Building a superpotential for the Gaussian well in four dimensions, one function at a time

In the continuum in four dimensions, H = −∇² + V(r) (ħ = 1, mass ½), with V(r) = −400e^(−r²). Bound the lowest level E with ℓ = 0 and with ℓ = 2 by factorizing H. Errors are relative to the binding energy.

Bounds are rounded outwards (lower ones down, upper ones up). Errors come from the printed numbers, unless stated otherwise.

For ℓ = 0 and any φ(r), let A = d/dr − 3/(2r) + φ. On reduced radial functions H = A†A + L, where L = V + φ′ + 3φ/r − φ², so E ≥ inf L (Barta), as A†A ≥ 0. If the solution of Au = 0 has a finite norm and energy, it gives the upper bound ⟨L⟩. Maximizing inf L is a convex problem. Of 27 candidate terms, each step adds the one that does best and can be rounded and proved in interval arithmetic, with near ties going to the shorter formula. A few of the others, picked by rank, are compared with it, using unrounded and uncertified optima. The tables give each step's bounds, L at a few radii, and the time to round and prove the lower bound. Errors are measured from the middle of the node count's interval.

1. Alone, r/(1 + r²) leaves an error of 0.79%. Using r e^(−r²) instead would make it 1.1 times as large, and using r/√(0.25 + r²) instead would make it 1.8 times as large. With φ = 20r/(1 + r²), L = 80/(1 + r²) − 440r²/(1 + r²)² − 400e^(−r²) ≥ −325.6, tightest at r ≈ 0.32. Here u = r^(3/2) (1 + r²)⁻¹⁰.
2. Adding r e^(−4r²) removes 85% of the error. That gain would be 80% as large with r/(0.25 + r²), under 1% with 1/√r and under 1% with a constant. With φ = 24.4r/(1 + r²) − 5.26r e^(−4r²), L = 97.6/(1 + r²) − 644.16r²/(1 + r²)² − 400e^(−r²) − 21.04e^(−4r²) + 42.08r²e^(−4r²) + 256.688r²e^(−4r²)/(1 + r²) − 27.6676r²e^(−8r²) ≥ −323.44, tightest at r ≈ 0 and 0.38. Here u = r^(3/2) (1 + r²)^(−12.2) exp(−0.6575e^(−4r²)).
3. Adding r e^(−r²) removes 77% of the error. That gain would be 99% as large with r/√(0.25 + r²), 50% with e^(−r) and 38% with 1/r. With φ = 46.3r/(1 + r²) − 4.9r e^(−4r²) − 22.183r e^(−r²), L = 185.2/(1 + r²) − 2236.29r²/(1 + r²)² − 488.732e^(−r²) + 44.366r²e^(−r²) + 2054.1458r²e^(−r²)/(1 + r²) − 492.085489r²e^(−2r²) − 19.6e^(−4r²) + 39.2r²e^(−4r²) + 453.74r²e^(−4r²)/(1 + r²) − 217.3934r²e^(−5r²) − 24.01r²e^(−8r²) ≥ −323.136, tightest at r ≈ 0 and 0.38.
4. Adding r/√(0.25 + r²) removes 76% of the error. That gain would be 99% as large with r/(0.25 + r²). With φ = 41r/(1 + r²) − 6.05r e^(−4r²) − 20.2r e^(−r²) + 2.2503r/√(0.25 + r²), φ′ = −41(1 + r)(r − 1)/(1 + r²)² + 6.05(8r² − 1)e^(−4r²) + 20.2(2r² − 1)e^(−r²) + 4.5006/(1 + 4r²)^(3/2) and L ≥ −323.068, tightest at r ≈ 0.22 and 0.44.
5. Adding r e^(−25r²) removes 41% of the error. That gain would be 60% as large with r/√(0.04 + r²). With φ = 37r/(1 + r²) − 6.75r e^(−4r²) − 18.89r e^(−r²) + 3.9846r/√(0.25 + r²) − 0.093r e^(−25r²), φ′ = −37(1 + r)(r − 1)/(1 + r²)² + (54r² − 6.75)e^(−4r²) + 18.89(2r² − 1)e^(−r²) + 7.9692/(1 + 4r²)^(3/2) + 0.093(50r² − 1)e^(−25r²) and L ≥ −323.059, tightest at r ≈ 0.27 and 0.47.

A validated node count gives −323.046090 < E < −323.046089.
step | lower | error | upper | error | L(0.07) | L(0.19) | L(0.3) | L(0.43) | L(0.6) | time
1 | −325.6 | 0.79% | −322.70 | 0.11% | −320.6 | −323.4 | −325.5 | −322.9 | −305.9 | 20 ms
2 | −323.44 | 0.12% | −323.026 | 0.0062% | −323.38 | −323.18 | −323.29 | −323.31 | −318.54 | 70 ms
3 | −323.136 | 0.028% | −323.04549 | 0.00019% | −323.116 | −323.065 | −323.095 | −323.108 | −322.057 | 0.1 s
4 | −323.068 | 0.0068% | −323.04598 | 0.000034% | −323.016 | −323.066 | −323.058 | −323.067 | −322.721 | 0.2 s
5 | −323.059 | 0.0040% | −323.046046 | 0.000013% | −323.049 | −323.050 | −323.057 | −323.054 | −322.891 | 0.3 s

Refitting without one term multiplies the final unrounded error by 4.6 (r/(1 + r²)), 13 (r e^(−4r²)), 4.1 (r e^(−r²)), 3.4 (r/√(0.25 + r²)) and 1.8 (r e^(−25r²)). At step 4 the dual optimum (uncertified), the lowest-energy distribution that these terms can't rule out, puts probabilities 0.6275, 0.3720 and 0.0005 at r ≈ 0.227, 0.449 and 1.52. Its ⟨r⟩ ≈ 0.310 and ⟨V⟩ ≈ −360 compare with the true 0.309 and −360.

For ℓ = 2, L = V + φ′ + 7φ/r − φ².

1. Alone, r e^(−0.25r²) leaves an error of 0.13%. Using r e^(−0.5r) instead would make it 6.5 times as large, and using r/√(0.25 + r²) instead would make it 19 times as large. With φ = 18.665r e^(−0.25r²), L = 149.32e^(−0.25r²) − 9.3325r²e^(−0.25r²) − 348.382225r²e^(−0.5r²) − 400e^(−r²) ≥ −250.68, tightest at r ≈ 0 and 0.78.
2. Adding r e^(−4r²) removes 98% of the error. That gain would be 99% as large with r/√(0.25 + r²). With φ = 18.603r e^(−0.25r²) + 0.106r e^(−4r²), L = 148.824e^(−0.25r²) − 9.3015r²e^(−0.25r²) − 346.071609r²e^(−0.5r²) − 400e^(−r²) + 0.848e^(−4r²) − 0.848r²e^(−4r²) − 3.943836r²e^(−4.25r²) − 0.011236r²e^(−8r²) ≥ −250.359, tightest at r ≈ 0.34 and 0.58.
3. Adding r/(4 + r²) removes 29% of the error. That gain would be 85% as large with r/√(0.25 + r²). With φ = 17r e^(−0.25r²) + 0.116r e^(−4r²) + 6.3905r/(4 + r²), φ′ = (17 − 8.5r²)e^(−0.25r²) + 0.116(1 − 8r²)e^(−4r²) − 6.3905(2 + r)(r − 2)/(4 + r²)² and L ≥ −250.3567, tightest at r ≈ 0.38 and 0.63.

A validated node count gives −250.350967 < E < −250.350965.
step | lower | error | upper | error | L(0.2) | L(0.34) | L(0.46) | L(0.59) | L(0.8) | time
1 | −250.68 | 0.13% | u ∉ L² | – | −250.51 | −250.33 | −250.28 | −250.41 | −250.67 | 20 ms
2 | −250.359 | 0.0032% | u ∉ L² | – | −250.3494 | −250.3589 | −250.3564 | −250.3582 | −250.145 | 80 ms
3 | −250.3567 | 0.0023% | −250.350953 | 5.2×10⁻⁶% | −250.3304 | −250.3554 | −250.3546 | −250.3556 | −250.240 | 0.1 s

At step 3 the dual optimum (uncertified), the lowest-energy distribution that these terms can't rule out, puts probabilities 0.683 and 0.317 at r ≈ 0.385 and 0.639. Its ⟨r⟩ ≈ 0.466 and ⟨V⟩ ≈ −320 compare with the true 0.465 and −320.

These factorizations alone put the excitation energy between 72.689 and 72.709.